Consistent marginals for the spin-1 Heisenberg trimerized chain with biquadratic exchange

Each cell n ∈ ℤ has spins aₙ, bₙ and cₙ of length 1 (ħ = 1), and

H = Σₙ [−aₙ·bₙ − bₙ·cₙ + 2 cₙ·aₙ₊₁ − 0.2 [(aₙ·bₙ)² + (bₙ·cₙ)²] + 0.4 (cₙ·aₙ₊₁)²].

Bound the ground-state energy per cell, e, by requiring a cluster's density matrix to look translation invariant.

Gaps and percentages come from the printed, rounded numbers.

On the consecutive sites a₁, b₁, c₁, a₂, b₂, c₂ (written a₁…c₂), sharing each term equally among its copies gives

K = −(1/2) (a₁·b₁ + a₂·b₂ + b₁·c₁ + b₂·c₂) + 2 c₁·a₂ − (1/10) [(a₁·b₁)² + (a₂·b₂)² + (b₁·c₁)² + (b₂·c₂)²] + (2/5) (c₁·a₂)²,

whose translates add up to H. The lowest sectors of K begin at −4.4382 for total spin 0 (15 multiplets), −4.414 for 1 (36) and −4.363 for 2 (40). So e ≥ −4.4382 (bounds are verified and rounded outwards). Averaged over translations, the true state has the same reduced density matrix (marginal) on a₁b₁c₁ and a₂b₂c₂, and minimizing ⟨K⟩ under that condition raises the bound to −4.3833. To see what matters, each row below requires one more operator to have the same mean on all its copies in the cluster. Each was picked for its gain and simplicity, from up to 13 tried at that step.

operator | copies' means in the previous optimal density matrix | e ≥ | part of the full gain so far
aₙ·bₙ | 0.99, 0.87 | −4.3969 | 75%
bₙ·cₙ | 0.910, 0.982 | −4.3844 | 98%

The multipliers of these conditions add terms that cancel between translates. Rounded, they give the certificate

K′ = −0.1 a₁·b₁ − 0.9 a₂·b₂ − 0.9 b₁·c₁ − 0.1 b₂·c₂ + 2 c₁·a₂ − 0.1 (a₁·b₁)² − 0.1 (a₂·b₂)² − 0.1 (b₁·c₁)² − 0.1 (b₂·c₂)² + 0.4 (c₁·a₂)².

The lowest sectors of K′ begin at −4.3863 for total spin 0, −4.370 for 1 and −4.345 for 2. So e ≥ −4.3863. The last row's −4.3844 uses the multipliers before rounding, and the full −4.3833 uses all the conditions, in separate certificates.

Matrix-product states of bond dimension χ give e ≤ −4.211 (χ = 2), −4.273 (χ = 4), −4.291 (χ = 8), −4.295 (χ = 16) and −4.296 (χ = 32). The best product state found has −3.600, so the correlation energy is about 0.696. The table's three lower bounds impose no condition, equal means for the terms of H, and equal marginals. The gap from the third to −4.296 is given relative to the correlation energy.

best cluster tried of each length | states | no condition | terms of H | marginals | gap | time
b₁…b₂ | 81 | −4.437 | −4.437 | −4.437 | 20% | 0.02 s
a₁…b₂ | 243 | −4.394 | −4.384 | −4.384 | 13% | 0.1 s
a₁…c₂ | 729 | −4.4382 | −4.3833 | −4.3833 | 13% | 0.2 s
b₁…b₃ | 2187 | −4.338 | −4.334 | −4.334 | 5.5% | 0.4 s
a₁…b₃ | 6561 | −4.345 | −4.327 | −4.325 | 4.2% | 6 s

Hence −4.325 ≤ e ≤ −4.296. The lower bound comes from the marginals on a₁…b₃, by a separate certificate that is not printed. On a₁…b₃, operators outside H close 6% of the gap left at −4.327.

uncertified mean | optimum on 6 spins | on 8 | trial state
aₙ·bₙ | 0.940 | 0.918 | 0.908
bₙ·cₙ | 0.940 | 0.923 | 0.908
cₙ·aₙ₊₁ | −1.650 | −1.629 | −1.626
(aₙ·bₙ)² | 1.000 | 1.002 | 1.003
(bₙ·cₙ)² | 1.000 | 1.001 | 1.003
(cₙ·aₙ₊₁)² | 2.991 | 2.939 | 2.931

The optimum has entropy under 0.01 bits on a₁…c₂ but 3.29 on a₁b₁c₁, a drop that no translation-invariant state can have. On a₁…b₃ the drop is 0.57 bits.

With coefficient g on O = (cₙ·aₙ₊₁)², equal marginals within a₁…b₃ and freshly optimized trial states with χ ≤ 16 give:

g | e ≥ | e ≤ | product state | gap | ⟨O⟩ at the optimum | in the trial state
0.2 | −4.935 | −4.904 | −4.000 | 3.4% | 3.153 | 3.155
0.4 | −4.325 | −4.295 | −3.600 | 4.3% | 2.939 | 2.929
0.6 | −3.763 | −3.737 | −3.200 | 4.8% | 2.666 | 2.635
0.8 | −3.261 | −3.243 | −2.800 | 4.1% | 2.351 | 2.300
1.2 | −2.488 | −2.477 | −2.000 | 2.3% | 1.408 | 1.409